Zero-point energy of SbCl₂ with the exact kinetic energy

In SbCl₂, let ρ₁ and ρ₂ be the vectors from the central Sb to the two Cl atoms, in units of 2.365 Å, and θ the angle between them. Put uᵢ = 1/|ρᵢ|, zᵢ = 1 − uᵢ and d = cos θ + 0.165. With the commonest isotopes and the centre of mass removed, in cm⁻¹,

H = −0.08619(∇₁² + ∇₂²) − (0.1579∇₁ + 0.1579∇₂)² + V₁ + V₂ + 0.08619(u₁² + u₂²)(102000d² + 39000d³) + W,
Vᵢ = 283000zᵢ² − 415000zᵢ³ + 20000000zᵢ⁶,
W = 46000z₁z₂ + 1800(z₁u₁d + z₂u₂d).

The potential was fitted to B3LYP/def2-TZVPP gradients near equilibrium, except for the sixth powers, which were added to keep each Vᵢ above most of its quadratic term. The rounded numbers define H. Bound the lowest of its levels E₀ ≤ E₁ ≤ … with zero angular momentum and no exchange symmetry imposed. All claims are about this model, not about experiment.

Bounds, including any figure marked "at least", are rounded outwards (lower ones down, upper ones up), and the coefficients of inequalities in the safe direction. Gaps and percentages come from the printed bounds.

Three steps lead to a solvable operator below H. The term with the sum of gradients is the central Sb atom's kinetic energy, which is nonnegative and is dropped. By Sturm's theorem Vᵢ ≥ 229000zᵢ². And completing squares, 46000z₁z₂ ≥ −23000(z₁² + z₂²) and 1800zᵢuᵢd ≥ −2000zᵢ² − 4700·0.08619uᵢ²d².

At zero angular momentum ψ depends only on the lengths ρᵢ and on c = cos θ, and on ρ₁ρ₂ψ each −∇ᵢ² acts as −∂²/∂ρᵢ² + uᵢ²L², with L² = −∂_c(1 − c²)∂_c. What is left therefore separates, since both bonds see the same angular operator L² + 97300d² + 39000d³. Its lowest levels λ are at least 306.75, 920.19 and 1531.73, as found in Legendre polynomials with the potential among high degrees replaced by its minimum.

Each bond is then a Kratzer problem k(−∂²/∂ρ² + λu²) + Dz², with levels D(1 − g/n²) for g = D/k and n = v + ½ + √(g + λ + ¼), v = 0, 1, …. For Sb–Cl, k = 0.08619 and D = 229000 − 23000 − 2000 = 204000, so g ≈ 2366860 and the lowest has n − √g ≈ 0.599772 and an energy of at least 158.96. Adding the two bonds' energies at the same λ, for quanta (v₁, v₂, angular), gives E₀ ≥ 317.92 from (0, 0, 0), E₁ ≥ 423.52 from (0, 0, 1), E₂ ≥ 528.72 from (0, 0, 2) and E₃ ≥ 582.55 from (0, 1, 0) (300 ms).

That bound on E₀ is 97.1 under the best upper bound below, or 23% of E₀. In the best trial state below (uncertified), the central atom's kinetic energy accounts for 45.3 of it, the lowered stretching curves for 33.2 and the cross terms for 16.6; the other 2 is gained by relaxing the state.

Temple's inequality needs a bound on E₁ above E₀ ≈ 415.0, and 423.52 leaves a margin of only 8.5. Call the separable operator H₀. The levels of H₀ + t(H − H₀) rise with t, so a lower bound at one t holds at all larger t, and for H. If at some t a level's Ritz value is under the known bound on the next, Lehmann's method bounds that level and all lower ones from below. Starting from the separable state (0, 0, 2), with 520 functions (30 s):

t | known | Ritz value of the level beneath, at this t | new bounds
0.88 | E₂ ≥ 528.72 | 523.2 | E₁ ≥ 523.1

Now take ρ₁^1597.3 exp(−1596ρ₁) ρ₂^1597.3 exp(−1596ρ₂) (1 − cos θ)^158(1 + cos θ)^114 times a polynomial in ρ₁, ρ₂ and cos θ. All integrals are rational multiples of its norm (4.2 s). The Ritz energy ε is an upper bound, and with E₁ ≥ 523.1 and the variance σ², Temple's lower bound is ε − σ²/(523.1 − ε), provided that the denominator is positive.

degree | functions | ε | σ² | Temple's bound | gap/E₀
0 | 1 | 417.2 | 1014 | 407.5 | 2.3%
2 | 10 | 415.11 | 96.18 | 414.21 | 0.22%
4 | 35 | 414.996 | 2.102 | 414.976 | 0.0048%
6 | 84 | 414.99429 | 0.02714 | 414.99403 | 6.3×10⁻⁵%
8 | 165 | 414.994269 | 0.0004109 | 414.994264 | 1.2×10⁻⁶%

So 414.994264 ≤ E₀ ≤ 414.994269 for SbCl₂. The harmonic frequencies of this H are 363.661, 346.187 and 121.845, and half their sum, 415.8465, is too high by at least 0.85. The best state has ⟨zᵢ⟩ = 0.00132 and ⟨d⟩ = −0.0012, uncertified.

Gaps and ratios use the printed bounds unless stated. Intermediate decimals and uncertified values are each rounded from full precision, but the half sum and the gain from relaxing use the printed ones. The final lower bound is the row of degree 8.